A sum of squares for a compass model on a square pyramid

Each site has a spin ½ with Pauli matrices X, Y, Z, and a string is a product of these. Enclose the lowest eigenvalue E₀ of
  (a) H = −3X₁X₂ − 3X₁X₄ − 3Z₁Z₅ − Y₂Y₃ − 4Z₂Z₅ − Z₃Z₄ − 4X₃X₅ − 4Y₄Y₅
  (b) H = 4X₁X₂ + Z₁Z₄ + 4Y₁Y₅ + Y₂Y₃ + 3Z₂Z₅ + Z₃Z₄ + 4X₃X₅ + X₄X₅

Bounds are rounded outwards (lower ones down, upper ones up). Unless stated otherwise, percentages come from the rounded numbers as printed.

(a) Giving each term its own lowest eigenvalue, E₀ ≥ −23. The aim is to write the energy as a constant plus squares A†A, whose means cannot be negative. In A†A, two strings with real coefficients leave a cross term only if they commute, and a relative factor i reverses that. Take
  A₁ = 8 − 3X₁X₂ − Z₁Z₅ − Y₂Y₃ − 4Z₂Z₅ − 3X₃X₅ − 2Y₄Y₅
    A₁² = 104 − 48X₁X₂ − 16Z₁Z₅ − 16Y₂Y₃ − 64Z₂Z₅ − 48X₃X₅ − 32Y₄Y₅ + 18X₁X₂X₃X₅ + 12X₁X₂Y₄Y₅ + 2Z₁Y₂Y₃Z₅ + 8Z₁Z₂ + 4Y₂Y₃Y₄Y₅
  A₂ = 3X₁X₂ + Y₂Y₃ − 3X₃X₅ − 2Y₄Y₅ − 2iY₃Z₄X₅ + iZ₃X₄Y₅
    A₂†A₂ = 28 − 18X₁X₂X₃X₅ − 12X₁X₂Y₄Y₅ − 4Y₂Y₃Y₄Y₅ − 2Y₂X₃X₄Y₅ − 16Z₃Z₄
  A₃ = 5 − 3X₁X₄ − 2Z₁Z₅ − X₃X₅ − 2Y₄Y₅
    A₃² = 43 − 30X₁X₄ − 20Z₁Z₅ − 10X₃X₅ − 20Y₄Y₅ + 6X₁X₃X₄X₅
  A₄ = Y₂Z₃X₅ − 4Y₁X₄Z₅ + 5Z₁X₃Y₅ − 4Z₂X₃Y₅ + iX₂X₄
    A₄†A₄ = 59 − 10Z₁Y₂Y₃Z₅ + 2Z₂Z₃X₄X₅ − 40X₁X₃X₄X₅ − 40Z₁Z₂ + 8Y₂X₃X₄Y₅
Let W = 5A₁² + 5A₂†A₂ + 8A₃² + A₄†A₄, and compare it with the energy term by term:
operator | coefficient in W | in 80H
X₁X₂ | 5·(−48) = −240 | −240
X₁X₄ | 8·(−30) = −240 | −240
Z₁Z₅ | 5·(−16) + 8·(−20) = −240 | −240
Y₂Y₃ | 5·(−16) = −80 | −80
Z₂Z₅ | 5·(−64) = −320 | −320
Z₃Z₄ | 5·(−16) = −80 | −80
X₃X₅ | 5·(−48) + 8·(−10) = −320 | −320
Y₄Y₅ | 5·(−32) + 8·(−20) = −320 | −320
X₁X₂X₃X₅ | 5·18 + 5·(−18) = 0 | 0
X₁X₂Y₄Y₅ | 5·12 + 5·(−12) = 0 | 0
Z₁Y₂Y₃Z₅ | 5·2 − 10 = 0 | 0
Z₁Z₂ | 5·8 − 40 = 0 | 0
Y₂Y₃Y₄Y₅ | 5·4 + 5·(−4) = 0 | 0
Y₂X₃X₄Y₅ | 5·(−2) + 8 = −2 | 0
X₁X₃X₄X₅ | 8·6 − 40 = 8 | 0
Z₂Z₃X₄X₅ | 2 | 0
1 | 5·104 + 5·28 + 8·43 + 59 = 1063 | 0
So 80H = W − 1063 + 2Y₂X₃X₄Y₅ − 8X₁X₃X₄X₅ − 2Z₂Z₃X₄X₅. As ⟨W⟩ ≥ 0 and no string's mean exceeds 1 in size, E₀ ≥ (−1063 − 2 − 8 − 2)/80 = −215/16 = −13.4375.

For an upper bound, start from the uniform mixture with X₁X₂ = X₁X₄ = X₃X₅ = 1. With c = cos θ and s = sin θ, U = exp(iθG/2) has U†PU = cP + i·sPG if P anticommutes with G. Apply U in turn for
  G = X₁Y₂Z₅, c₁ = 15/17, s₁ = 8/17
  G = X₁Z₄Y₅, c₂ = 12/13, s₂ = −5/13
  G = Y₁X₄Z₅, c₃ = 24/25, s₃ = 7/25
Only products of the fixed strings have nonzero means in the starting state, so ⟨X₁X₂⟩ = c₁c₃ = 72/85, ⟨X₁X₄⟩ = c₂c₃ = 288/325, ⟨Z₁Z₅⟩ = c₂s₃ = 84/325, ⟨Y₂Y₃⟩ = ⟨Z₃Z₄⟩ = 0, ⟨Z₂Z₅⟩ = s₁c₂ = 96/221, ⟨X₃X₅⟩ = c₁c₂c₃ = 864/1105, ⟨Y₄Y₅⟩ = −s₂ = 5/13. This gives ⟨H⟩ = −3·(72/85) − 3·(288/325) − 3·(84/325) − 4·(96/221) − 4·(864/1105) − 4·(5/13) ≤ −12.3786.

Hence −13.4375 ≤ E₀ ≤ −12.3786, a gap of 8.6% of the trial energy's depth below the spectrum's mean (at 0). Numerically (uncertified) E₀ ≈ −12.8378, so the lower bound has 57% of the slack. Of the unrounded lower bound's slack in the ground state, in shares rounded to add up, the squares in turn hold 10%, 41%, 26%, 11%, and the leftover terms 12%.

(b) Term by term, E₀ ≥ −19. Take
  A₁ = 12 + 10X₁X₂ + 5Y₁Y₅ + 4Z₂Z₅ − 3iY₁X₂Z₄ + 2iY₃Z₄X₅ − iX₂Y₃Z₅
    A₁†A₁ = 299 + 240X₁X₂ + 120Y₁Y₅ + 96Z₂Z₅ + 60Z₁Z₄ + 26Y₁Y₃Z₄Z₅ − 2Y₁X₂Y₃X₅ + 24Y₁Y₂Z₄Z₅ − 16Z₂Y₃Z₄Y₅ + 8Y₂Y₃
  A₂ = 2 + 6Y₁Y₅ − Y₂Y₃ + iY₁Z₂X₅ − 5iY₁X₄Z₅
    A₂†A₂ = 67 + 24Y₁Y₅ − 4Y₂Y₃ − 12Y₁Y₂Y₃Y₅ + 12Z₂Z₅ + 60X₄X₅ + 2Y₁X₂Y₃X₅
  A₃ = 10 + 3Z₃Z₄ + 12X₃X₅ − 2iY₂X₃Z₄ + 2iY₂Z₃X₅ + 4iY₁X₃Z₅ − 3iZ₂X₃Y₅
    A₃†A₃ = 286 + 60Z₃Z₄ + 240X₃X₅ + 60Y₂Y₃ − 24Y₁Y₃Z₄Z₅ + 18Z₂Y₃Z₄Y₅ + 96Y₁Y₅ + 72Z₂Z₅ − 16Y₁Y₂Z₄Z₅ + 16Y₁Y₂Y₃Y₅
Let W = A₁†A₁ + A₂†A₂ + A₃†A₃:
operator | in W | in 60H
X₁X₂ | 240 | 240
Z₁Z₄ | 60 | 60
Y₁Y₅ | 120 + 24 + 96 = 240 | 240
Y₂Y₃ | 8 − 4 + 60 = 64 | 60
Z₂Z₅ | 96 + 12 + 72 = 180 | 180
Z₃Z₄ | 60 | 60
X₃X₅ | 240 | 240
X₄X₅ | 60 | 60
Y₁Y₃Z₄Z₅ | 26 − 24 = 2 | 0
Y₁X₂Y₃X₅ | −2 + 2 = 0 | 0
Y₁Y₂Z₄Z₅ | 24 − 16 = 8 | 0
Z₂Y₃Z₄Y₅ | −16 + 18 = 2 | 0
Y₁Y₂Y₃Y₅ | −12 + 16 = 4 | 0
1 | 299 + 67 + 286 = 652 | 0
So 60H = W − 652 − 4Y₂Y₃ − 2Y₁Y₃Z₄Z₅ − 8Y₁Y₂Z₄Z₅ − 2Z₂Y₃Z₄Y₅ − 4Y₁Y₂Y₃Y₅. Thus E₀ ≥ (−652 − 4 − 2 − 8 − 2 − 4)/60 = −56/5 = −11.2.

For an upper bound, start from the uniform mixture with X₁X₂ = X₃X₅ = X₄X₅ = −1. Apply U in turn for
  G = Z₁X₂Y₅, c₁ = 12/13, s₁ = −5/13
  G = Z₂X₄Y₅, c₂ = 24/25, s₂ = 7/25
Then ⟨X₁X₂⟩ = ⟨X₃X₅⟩ = ⟨X₄X₅⟩ = −c₁c₂ = −288/325, ⟨Z₁Z₄⟩ = ⟨Y₂Y₃⟩ = ⟨Z₃Z₄⟩ = 0, ⟨Y₁Y₅⟩ = s₁ = −5/13, ⟨Z₂Z₅⟩ = −c₁s₂ = −84/325. This gives ⟨H⟩ = 4·(−288/325) + 4·(−5/13) + 3·(−84/325) + 4·(−288/325) − 288/325 = −3344/325 ≤ −10.2892.

Hence −11.2 ≤ E₀ ≤ −10.2892, a gap of 8.9% of the trial energy's depth below the spectrum's mean (at 0). Numerically E₀ ≈ −10.6445, so the lower bound has 61% of the slack. The squares hold 20%, 9%, 12%, and the leftover terms 59%.